Frustration among ten commuting Pauli strings on five qubits

Each site has a spin ½ with Pauli matrices X, Y, Z, and a string is a product of these. Using the relations among its commuting terms, find the lowest eigenvalue E₀ of
  (a) H = 3Z₁X₂ + 3Z₁Z₃ + 3Z₁X₄ − 3Z₁Z₅ − 2X₂Z₃ − X₂X₄ + 2X₂Z₅ + Z₃X₄ − 2Z₃Z₅ − 3X₄Z₅
  (b) H = 2X₁Z₂ − 5X₁X₃ − 5X₁X₄ − 2X₁Y₅ − 3Z₂X₃ − 5Z₂X₄ − 2Z₂Y₅ + 3X₃X₄ − 5X₃Y₅ − 3X₄Y₅
  (c) H = 2X₁Y₂ − 3X₁X₃ − 2X₁X₄ + 2X₁Y₅ + 2Y₂X₃ − Y₂X₄ − 3Y₂Y₅ − 2X₃X₄ − 2X₄Y₅ − 3X₁Y₂X₃X₄
  (d) H = −4Z₁X₂ − 3Z₁Y₃ − 4Z₁Y₄ − 5Z₁Z₅ − 2X₂Y₃ − 3X₂Y₄ − 2X₂Z₅ − 5Y₃Y₄ + 4Y₃Z₅ − 4Y₄Z₅

(a) Give each string the sign that H favours: g₁ = −Z₁X₂, g₂ = −Z₁Z₃, g₃ = −Z₁X₄, g₄ = Z₁Z₅, g₅ = X₂Z₃, g₆ = X₂X₄, g₇ = −X₂Z₅, g₈ = −Z₃X₄, g₉ = Z₃Z₅, g₁₀ = X₄Z₅. With the projectors uₖ = (1 − gₖ)/2,
  H = −23 + 6u₁ + 6u₂ + 6u₃ + 6u₄ + 4u₅ + 2u₆ + 4u₇ + 2u₈ + 4u₉ + 6u₁₀.

Where a product is −1, at least one factor is −1. Among the frustrated products are
  g₂g₃g₈ = (Z₃X₄)(−Z₃X₄) = −1, so u₂ + u₃ + u₈ ≥ 1
  g₂g₄g₉ = (−Z₃Z₅)(Z₃Z₅) = −1, so u₂ + u₄ + u₉ ≥ 1
  g₃g₄g₁₀ = (−X₄Z₅)(X₄Z₅) = −1, so u₃ + u₄ + u₁₀ ≥ 1
  g₅g₆g₈ = (Z₃X₄)(−Z₃X₄) = −1, so u₅ + u₆ + u₈ ≥ 1
  g₅g₇g₉ = (−Z₃Z₅)(Z₃Z₅) = −1, so u₅ + u₇ + u₉ ≥ 1
  g₆g₇g₁₀ = (−X₄Z₅)(X₄Z₅) = −1, so u₆ + u₇ + u₁₀ ≥ 1
With weights 1, 1, 5, 1, 3 and 1 they add up to 2u₂ + 6u₃ + 6u₄ + 4u₅ + 2u₆ + 4u₇ + 2u₈ + 4u₉ + 6u₁₀ ≥ 12. No coefficient exceeds H's, so E₀ ≥ −23 + 12 = −11.

The strings g₁, g₂, g₃ and g₄ are independent, so some state has g₁ = g₂ = g₃ = g₄ = 1. In it
  g₅ = g₁g₂ = 1
  g₆ = g₁g₃ = 1
  g₇ = g₁g₄ = 1
  g₈ = −g₂g₃ = −1
  g₉ = −g₂g₄ = −1
  g₁₀ = −g₃g₄ = −1
It pays for g₈, g₉ and g₁₀, and has energy −23 + 2 + 4 + 6 = −11. The bounds meet, so E₀ = −11.

(b) Let g₁ = −X₁Z₂, g₂ = X₁X₃, g₃ = X₁X₄, g₄ = X₁Y₅, g₅ = Z₂X₃, g₆ = Z₂X₄, g₇ = Z₂Y₅, g₈ = −X₃X₄, g₉ = X₃Y₅, g₁₀ = X₄Y₅. Then
  H = −35 + 4u₁ + 10u₂ + 10u₃ + 4u₄ + 6u₅ + 10u₆ + 4u₇ + 6u₈ + 10u₉ + 6u₁₀.

Among the frustrated products are
  g₁g₂g₅ = (−Z₂X₃)(Z₂X₃) = −1, so u₁ + u₂ + u₅ ≥ 1
  g₂g₃g₈ = (X₃X₄)(−X₃X₄) = −1, so u₂ + u₃ + u₈ ≥ 1
With weights 4 and 6 they add up to 4u₁ + 10u₂ + 6u₃ + 4u₅ + 6u₈ ≥ 10, so E₀ ≥ −35 + 10 = −25.

The strings g₁, g₂, g₃ and g₄ are independent, so some state has g₁ = −1, g₂ = g₃ = g₄ = 1. In it
  g₅ = −g₁g₂ = 1
  g₆ = −g₁g₃ = 1
  g₇ = −g₁g₄ = 1
  g₈ = −g₂g₃ = −1
  g₉ = g₂g₄ = 1
  g₁₀ = g₃g₄ = 1
It pays for g₁ and g₈, and has energy −35 + 4 + 6 = −25. The bounds meet, so E₀ = −25.

(c) Let g₁ = −X₁Y₂, g₂ = X₁X₃, g₃ = X₁X₄, g₄ = −X₁Y₅, g₅ = −Y₂X₃, g₆ = Y₂X₄, g₇ = Y₂Y₅, g₈ = X₃X₄, g₉ = X₄Y₅, g₁₀ = X₁Y₂X₃X₄. Then
  H = −22 + 4u₁ + 6u₂ + 4u₃ + 4u₄ + 4u₅ + 2u₆ + 6u₇ + 4u₈ + 4u₉ + 6u₁₀.

Among the frustrated products are
  g₁g₈g₁₀ = (−X₁Y₂X₃X₄)(X₁Y₂X₃X₄) = −1, so u₁ + u₈ + u₁₀ ≥ 1
  g₃g₄g₉ = (−X₄Y₅)(X₄Y₅) = −1, so u₃ + u₄ + u₉ ≥ 1
  g₃g₅g₁₀ = (−X₁Y₂X₃X₄)(X₁Y₂X₃X₄) = −1, so u₃ + u₅ + u₁₀ ≥ 1
  g₅g₆g₈ = (−X₃X₄)(X₃X₄) = −1, so u₅ + u₆ + u₈ ≥ 1
With weights 3, 1, 3 and 1 they add up to 3u₁ + 4u₃ + u₄ + 4u₅ + u₆ + 4u₈ + u₉ + 6u₁₀ ≥ 8, so E₀ ≥ −22 + 8 = −14.

The strings g₁, g₂, g₃ and g₄ are independent, so some state has g₁ = g₂ = g₄ = 1, g₃ = −1. In it
  g₅ = g₁g₂ = 1
  g₆ = −g₁g₃ = 1
  g₇ = g₁g₄ = 1
  g₈ = g₂g₃ = −1
  g₉ = −g₃g₄ = 1
  g₁₀ = −g₁g₂g₃ = 1
It pays for g₃ and g₈, and has energy −22 + 4 + 4 = −14. The bounds meet, so E₀ = −14.

(d) Let g₁ = Z₁X₂, g₂ = Z₁Y₃, g₃ = Z₁Y₄, g₄ = Z₁Z₅, g₅ = X₂Y₃, g₆ = X₂Y₄, g₇ = X₂Z₅, g₈ = Y₃Y₄, g₉ = −Y₃Z₅, g₁₀ = Y₄Z₅. Then
  H = −36 + 8u₁ + 6u₂ + 8u₃ + 10u₄ + 4u₅ + 6u₆ + 4u₇ + 10u₈ + 8u₉ + 8u₁₀.

Among the frustrated products are
  g₂g₄g₉ = (Y₃Z₅)(−Y₃Z₅) = −1, so u₂ + u₄ + u₉ ≥ 1
  g₈g₉g₁₀ = (−Y₄Z₅)(Y₄Z₅) = −1, so u₈ + u₉ + u₁₀ ≥ 1
With weights 6 and 2 they add up to 6u₂ + 6u₄ + 2u₈ + 8u₉ + 2u₁₀ ≥ 8, so E₀ ≥ −36 + 8 = −28.

The strings g₁, g₂, g₃ and g₄ are independent, so some state has g₁ = g₂ = g₃ = g₄ = 1. In it
  g₅ = g₁g₂ = 1
  g₆ = g₁g₃ = 1
  g₇ = g₁g₄ = 1
  g₈ = g₂g₃ = 1
  g₉ = −g₂g₄ = −1
  g₁₀ = g₃g₄ = 1
It pays for g₉, and has energy −36 + 8 = −28. The bounds meet, so E₀ = −28.